Certified correlations of a spin-½ Heisenberg strip with two sites and one pentagon per cell

Each cell n ∈ ℤ has spins aₙ and bₙ of length ½ (ħ = 1), and

H = Σₙ [aₙ·bₙ + aₙ·aₙ₊₁ + bₙ·bₙ₊₂].

Bound the mean of O = bₙ·bₙ₊₁, averaged over n, in every ground state, and then other correlations.

Bounds, including those on probabilities, are rounded outwards (lower ones down, upper ones up). Widths and probabilities come from the printed bounds.

The spectrum of O runs from −0.75 to 0.25. A matrix-product state of bond dimension χ = 48 has energy at most U = −0.9707 per cell. A ground state of H is a trial state for H + tΣₙO, so if that operator's energy is at least L(t), then t⟨O⟩ ≥ L(t) − U.

For t = 2, that operator is the sum of the translates of

K = 0.655 a₂·b₂ + 0.345 a₃·b₃ + a₂·a₃ + b₁·b₃ + 1.055 b₁·b₂ + 0.945 b₂·b₃.

The sectors of K begin at −1.6144 for total spin ½, −0.623 for 3/2 and 1.25 for 5/2. So ⟨O⟩ ≥ (−1.615 + 0.9707)/2 ≥ −0.323.

For t = −2, take

K = 0.5 a₁·b₁ + 0.5 a₃·b₃ + 0.3 a₁·a₂ + 0.5 a₂·a₃ + 0.2 a₃·a₄ + b₁·b₃ − b₁·b₂ − b₂·b₃.

The sectors of K begin at −1.3044 for total spin ½, −1.300 for 3/2, −0.689 for 5/2 and 0.25 for 7/2. So ⟨O⟩ ≤ (−1.305 + 0.9707)/(−2) ≤ 0.168.

Averaged over translations, any state's density matrix on the consecutive sites b₁, a₂, b₂, a₃, b₃, a₄, b₄, a₅, b₅, a₆ (written b₁…a₆) has equal marginals on its first and last eight spins. Minimizing the energy over all such matrices, at round values of t picked with hindsight from the optimization below, gives:

t | L(t) | ⟨O⟩
−5 | −1.515 | ≤ 0.109
−2 | −1.079 | ≤ 0.055
−1 | −1.042 | ≤ 0.072
0.5 | −1.042 | ≥ −0.143
1 | −1.102 | ≥ −0.132
2 | −1.407 | ≥ −0.219

With t optimized for each side, and shown rounded, the interval closes as follows. Each row rests on separate certificates, which are not printed. Widths are fractions of the operator's spectral range.

best cluster tried of each length, by L(0) | L(0) | best t (lower, upper) | ⟨O⟩ | width | time
b₁…b₃ | −1.50001 | 1.82, −4.04 | −0.296 to 0.140 | 44% | 0.04 s
b₁…a₄ | −1.281 | 2.09, −4.27 | −0.250 to 0.102 | 35% | 0.05 s
a₁…a₄ | −1.281 | 1.386, −3.867 | −0.233 to 0.094 | 33% | 0.07 s
a₁…b₄ | −1.281 | 1.564, −3.6 | −0.200 to 0.087 | 29% | 0.1 s
b₁…b₅ | −1.058 | 0.93, −2.433 | −0.139 to 0.064 | 20% | 0.2 s
b₁…a₆ | −1.031 | 0.78, −2.1 | −0.118 to 0.054 | 17% | 0.7 s

Without any U, b₁…a₆ allows −0.468 to 0.25; with U = −0.584 (χ = 1), −0.407 to 0.177; with U = −0.82 (χ = 2), −0.276 to 0.115; with U = −0.881 (χ = 4), −0.221 to 0.092; with U = −0.944 (χ = 8), −0.151 to 0.066.

The same method bounds other means. The last two columns, from the density matrix that gives L(0) and from the trial state, are uncertified.

operator | spectral range | proved on b₁…a₆ | width | at L(0) | trial state
aₙ·bₙ | 1 | −0.489 to −0.003 | 49% | −0.160 | −0.264
aₙ·aₙ₊₁ | 1 | −0.468 to −0.187 | 28% | −0.411 | −0.341
bₙ·bₙ₊₂ | 1 | −0.500 to −0.251 | 25% | −0.459 | −0.365
bₙ·aₙ₊₁ | 1 | −0.095 to 0.128 | 22% | 0.022 | 0.044
bₙ·bₙ₊₁ | 1 | −0.118 to 0.054 | 17% | −0.006 | −0.027
bₙ·aₙ₊₂ | 1 | −0.078 to 0.176 | 25% | 0.056 | 0.073
aₙ·aₙ₊₂ | 1 | −0.137 to 0.245 | 38% | 0.158 | 0.076
bₙ·aₙ₊₃ | 1 | −0.166 to 0.119 | 29% | 0.003 | −0.012
aₙ·aₙ₊₃ | 1 | −0.394 to 0.118 | 51% | −0.180 | −0.065

These averages over n have consequences. The spins bₙ and bₙ₊₂ are entangled for at least some n, as −0.251 < −0.25, the limit for separable states, and form a singlet with mean probability 50.1 to 75.0%. The signs of ⟨bₙ·aₙ₊₁⟩, ⟨bₙ·bₙ₊₁⟩, ⟨bₙ·aₙ₊₂⟩, ⟨aₙ·aₙ₊₂⟩, ⟨bₙ·aₙ₊₃⟩ and ⟨aₙ·aₙ₊₃⟩ stay open.